A Delsarte–Yudin test of the axes through the tensor product of simplices with 6 and 6 vertices as a ground state of 1/r³ on ℝP²⁴

N = 36 undirected axes in ℝ²⁵ act as classical particles. Two at an angle θ have the distance r = sin θ. The energy E sums 1/r³ over all 630 pairs, and E₀ is its minimum. The candidate is the axes through the tensor products of unit vectors to the vertices of regular simplices of 6 and 6 points.

Bounds are rounded outwards (lower ones down, upper ones up). Unlike other decimals, differences from a bound (also as percentages) use its printed value.

Inner products multiply. Changing a factor contributes −1/5 and −1/5 respectively, in 5 and 5 ways. For axes these inner products are squared.

With t = cos²θ, a pair has f(t) = 1/(1 − t)^(3/2). The zonal polynomials of ℝP²⁴ are P₁ = (25t − 1)/24, P₂ = (261t² − 54t + 1)/208, P₃ = (9889t³ − 4495t² + 435t − 5)/5824, … Decimals are calculated from unrounded values, and then rounded.
t | partners n | f | P₁ | P₂ | P₃
1/625 | 25 | 1.002405 | −1/25 | 1717/390625 | −0.00074098
1/25 | 10 | 1.063147 | 0 | −29/8125 | 1426/1421875
So E/N = ½ Σ n f = 17.8458. The candidate's structure factors S_k = 1 + Σ n P_k are S₁ = 0, S₂ = 218196/203125, S₃ = 0.99150, so it's a 1-design. Any configuration's S_k are sums of squares, and for h = Σ c_k P_k,
2E/N = 36c₀ − h(1) + Σ n (f − h) + Σ_(k≥1) c_k S_k.
A bound needs h ≤ f and c₁, c₂, … ≥ 0.

Interpolating f at its own 1/625, 1/625, 1/25, 1/25 gives Newton coefficients 1.002405, 1.506017, 1.973968, 2.4068, and h = 1.070156 + 1.927088 P₁ + 2.36211 P₂ + 1.417454 P₃. It proves E₀/N ≥ 15.874, and misses the candidate by (c₂S₂ + c₃S₃)/2 ≈ 1.97.

With S₁ = 0 the 35 partners have the mean t = 11/875, so Jensen's inequality suggests a tangent nearby. At t = 1/80, f = 1.019047 and f′ = 1.54792, so the tangent is h = 1.061615 + 1.486003 P₁. The slack f − h = (t − 1/80)² f⁽²⁾(ξ)/2 is nonnegative, like every derivative of f. Hence E₀/N ≥ (36c₀ − h(1))/2 ≈ (36 × 1.061615 − 2.547618)/2, and
17.8352 ≤ E₀/N ≤ 17.8458.

These bounds differ by 0.0106, which is 1.2% of the 0.890 saved over random positions. Of the slack, 27.3% comes from t = 1/625 and 72.7% from t = 1/25. The candidate is not a ground state: numerical descent reaches a verified E/N ≤ 17.8361, which is below the candidate's E/N by 0.00970, or 92% of the gap. So 17.8352 ≤ E₀/N ≤ 17.8361.